Pairing of 7 active electrons in shells of a spherical metal cluster: quasi-spin bounds

Above five frozen levels, the model keeps four levels (2p, 1g, 2d, 1h) at ε = 0, 0.7, 2.3, 2.8 (in model units), with room for 3, 9, 5, 11 time-reversed pairs. Of the 7 electrons, one in 1h stays unpaired (seniority 1), and its fixed energy 2.8 is left out. With p_j pairs in level j, and S₊ = Σ S_j₊ creating a pair in any state,
H = 1.4 p₂ + 4.6 p₃ + 5.6 p₄ − G S₊S₋, G = 0.1.
Bound the lowest energy E in this sector.

After allowing for any numerical error, bounds are rounded outwards (lower ones down, upper ones up), and the terms that go into them to the safe side. Gaps come from the printed numbers, unless stated otherwise.

Blocking leaves Ω = 3, 9, 5, 10 places for 3 pairs. The levels are quasi-spins 3/2, 9/2, 5/2, 5, with S_j₊S_j₋ = p_j(Ω_j − p_j + 1). The Fermi sea p = (3, 0, 0, 0) gives E ≤ 0 − 0.1·(3·1) = −0.3. The total quasi-spin is ≤ 27/2, so its Casimir gives S₊S₋ ≤ 3·25 = 75 and E ≥ 0 − 0.1·75 = −7.5. The state φ that attains 75 fills each level to 1/9, and has energy (1/9)·91.6 − 7.5 ≤ 2.678.

Two-level pieces. Write H as a sum of three pieces, each with one step of the spectrum and a share of G, so that E is at least the sum of their minima. With q pairs above level k, a piece is tridiagonal in q, for two quasi-spins that Perron–Frobenius makes maximal.
k | piece | quasi-spins | q | lowest ≥
1 | 1.4 q − 0.048 S₊S₋ | 3/2, 12 | 0 to 3 | −0.7101
2 | 3.2 q − 0.051 S₊S₋ | 6, 15/2 | 0 to 3 | −1.9233
3 | 1 q − 0.001 S₊S₋ | 17/2, 5 | 0 to 3 | −0.0455
Piece 1 has diagonal (−0.144, 0.056, 0.448, 1.032) and off-diagonal −0.048·(√72, √184, √198). Shifted by 0.7101, its pivots are 0.566, 0.473, 0.262, 0.00057 > 0.
Piece 2 has diagonal (−1.53, 1.313, 4.36, 7.611) and off-diagonal −0.051·(√450, √616, √468). Shifted by 1.9233, its pivots are 0.393, 0.260, 0.129, 0.075 > 0.
Piece 3 has diagonal (−0.045, 0.958, 1.965, 2.976) and off-diagonal −0.001·(√450, 24, √408). Shifted by 0.0455, its pivots are 0.000500, 0.104, 2.00, 3.0 > 0.
Summing all three, E ≥ −2.679.

Cooper pairs as bosons. Since p_j ≥ S_j₊S_j₋/Ω_j, Cauchy–Schwarz shows that each pair has at least the energy z, for any z < 0 with G Σ Ω_j/(2ε_j − z) ≤ 1. At z = −0.8496 that sum is 0.1·(3/0.8496 + 9/2.2496 + 5/5.4496 + 10/6.4496) < 1, so E ≥ 3·(−0.8496) ≥ −2.549.

Cauchy–Schwarz. With weights w = 0.287, 0.444, 0.101, 0.168 of sum 1, S₊S₋ ≤ Σ S_j₊S_j₋/w_j, so H ≥ Σ f_j(p_j) with convex f_j:
f₁ = −(0.1/0.287) p(4 − p), increments −1.045, −0.348, 0.348
f₂ = 1.4 p − (0.1/0.444) p(10 − p), increments −0.627, −0.177, 0.274, 0.724, …, 2.977
f₃ = 4.6 p − (0.1/0.101) p(6 − p), increments −0.350, 1.630, 3.610, 5.590, 7.570
f₄ = 5.6 p − (0.1/0.168) p(11 − p), increments −0.352, 0.838, 2.029, 3.219, …, 10.362
The 3 smallest increments end at −0.352 (next: −0.350) and give p = (1, 1, 0, 1), so E ≥ −1.0453 − 0.6271 + 0 − 0.3524 ≥ −2.025.

Barta. No off-diagonal element of H is positive, so E is at least the least local energy Hψ/ψ of any ψ > 0. With the amplitude Π x_j^p_j on each placement of the 3 pairs, Hψ/ψ = Σ 2ε_j p_j − G[3 + (Σ p_j/x_j)(Σ (Ω_j − p_j) x_j)]. For x = 1, 0.378, 0.156, 0.132, the five lowest of the 20 fillings p and the highest are
(3, 0, 0, 0): 0 − 0.1·(3 + 3·5.502) ≥ −1.951
(0, 0, 3, 0): 13.8 − 0.1·(3 + (250/13)·8.034) ≥ −1.950
(0, 3, 0, 0): 4.2 − 0.1·(3 + 7.9366·7.368) ≥ −1.948
(0, 0, 2, 1): 14.8 − 0.1·(3 + 20.3963·8.058) ≥ −1.936
(0, 0, 1, 2): 15.8 − 0.1·(3 + 21.5618·8.082) ≥ −1.927
(1, 0, 0, 2): 11.2 − 0.1·(3 + 16.1516·7.238) ≥ −0.791
So E ≥ −1.951.

The projected BCS state (S₁₊ + 0.38 S₂₊ + 0.14 S₃₊ + 0.11 S₄₊)³|blocked⟩/3! has a squared norm of about 9.18, the t³ coefficient of (1 + t)³ (1 + 0.1444 t)⁹ (1 + 0.0196 t)⁵ (1 + 0.0121 t)¹⁰. It has ⟨p⟩ ≈ 1.67, 1.13, 0.0910, 0.113 and, from unrounded values, Σ 2ε_j⟨p_j⟩ ≤ 2.63345 and ⟨S₊S₋⟩ ≥ 42.68685, so E ≤ 2.63345 − 0.1·42.68685 ≤ −1.6352. Barta's least and greatest local energies Hψ/ψ for a converged ψ > 0 (20 components, 10 ms) give −1.6442 ≤ E ≤ −1.6441, with ⟨p⟩ ≈ 1.69, 1.10, 0.0875, 0.122. That upper bound is a gain of 1.3441 on the sea, of which this projected state misses 0.66%.

The column G = 0.1 gives the gap from each lower bound above to −1.6441, as a share of that gain. The other two use their own gains, and retuned, unrounded bounds.
method | G = 0.025 | G = 0.1 | G = 0.4 | time
Casimir | 7653% | 436% | 45% | <1 ms
two-level pieces | 154% | 77% | 2.4% | 40 ms
bosons | 5.5% | 67% | 13% | 70 ms
Cauchy–Schwarz | 0.26% | 28% | 11% | 40 ms
Barta | 175% | 23% | 0.52% | 30 ms